Stability against breakup of charges (−4, +3, +3, −2) of masses (5, 2, 2, 1)

Four point charges move in continuous three-dimensional space, with H = Σ pᵢ²/2mᵢ + Σᵢ<ⱼ qᵢqⱼ/rᵢⱼ and ħ = 1. Particles 1 to 4 have charges −4, +3, +3, −2 and masses 5, 2, 2, 1. E is the bottom of the spectrum, at zero total momentum, with identical particles symmetric in space. Labels such as 12 name groups of particles. Is there a bound state, and by how much?

All bounds are rounded outwards (lower ones down, upper ones up). Percentages come from the printed numbers and, except the first trial function's, are rounded down.

By the HVZ theorem the continuum starts at the lowest breakup into two fragments. A trial energy proves binding only against lower bounds on those. A fragment with no attraction counts as 0, and a pair with attraction −g/r and ν = 1/mᵢ + 1/mⱼ has −g²/(2ν). Triples are bounded below by a verified local energy (Barta) or by their pairs. Upper bounds come from Gaussians or from their own breakups. Rounded outwards:
12, 13: g = 12, ν = 0.7, energy [−102.858, −102.857]
24, 34: g = 6, ν = 1.5, energy −12
123: [−126.173, −125.824], at least 22% below its pair 12
124, 134: [−103.016, −102.857], not shown to be below its pair 12
234: [−12.018, −12.000], not shown to be below its pair 24

The breakups, up to symmetry, are:
fragments | their charges | energy
123 + 4 | +2, −2 | [−126.173, −125.824]
12 + 34 | −1, +1 | [−114.858, −114.857]
124 + 3 | −3, +3 | [−103.016, −102.857]
234 + 1 | +4, −4 | [−12.018, −12.000]
14 + 23 | −6, +6 | 0
The lowest is 123 + 4. If the lowest breakup has oppositely charged fragments, their 1/r tail binds them. Here every breakup is of that type. So the system is bound whatever a trial function gives.

A first trial function is exp(−Σ aᵢⱼrᵢⱼ²), with a₁₂ = a₁₃ = 45, a₂₄ = a₃₄ = 1.3 and the rest zero. Its kinetic energy is (3/2)Σaν ≈ (3/2)(2 × 45 × 0.7 + 2 × 1.3 × 1.5) ≈ 100.4. Each ⟨1/r⟩ is √(8/(πΩ)), where Ω is the pair's resistance in a network of conductances aᵢⱼ: Ω₁₂ = Ω₁₃ = 0.02191, Ω₁₄ = 0.3957, Ω₂₃ = 0.04320, Ω₂₄ = Ω₃₄ = 0.3954. The potential energy is −24 × 10.78 + 8 × 2.537 + 9 × 7.678 − 12 × 2.538 ≈ −199.8. The total, about −99.4, is 21% short of −126.173.

Sums of such Gaussians, symmetrized and with every aᵢⱼ locally optimized as a random search adds terms, under a growing cap on their widths, give in ball arithmetic the upper bounds U. Margins are relative, and rounded down.
Gaussians | U | margin below −126.173 | below −125.824 (no proof) | seconds
1 | −114.3 | −9.42% | −9.16% | 0.02
3 | −128.6 | 1.92% | 2.20% | 0.07
8 | −131.3 | 4.06% | 4.35% | 0.2
20 | −132.283 | 4.84% | 5.13% | 0.7
60 | −132.489 | 5.00% | 5.29% | 1.8
200 | −132.501 | 5.01% | 5.30% | 9.0

U first passes −126.173 with three Gaussians. The system is bound, by at least 6.32. A separate splitting of H into triples gives E ≥ −136.98, so the binding energy is at most 11.2.

In the last trial state (⟨1/r⟩ is rounded so as to raise the energy, and ⟨r⟩ is uncertified):
pairs | qᵢqⱼ | ⟨1/r⟩ | ⟨r⟩ | ⟨r⟩ of the pair alone
12, 13 | −12 | 13.087 | 0.126 | 0.0875
14 | +8 | 2.9568 | 0.468 | –
23 | +9 | 6.9460 | 0.191 | –
24, 34 | −6 | 3.0895 | 0.468 | 0.375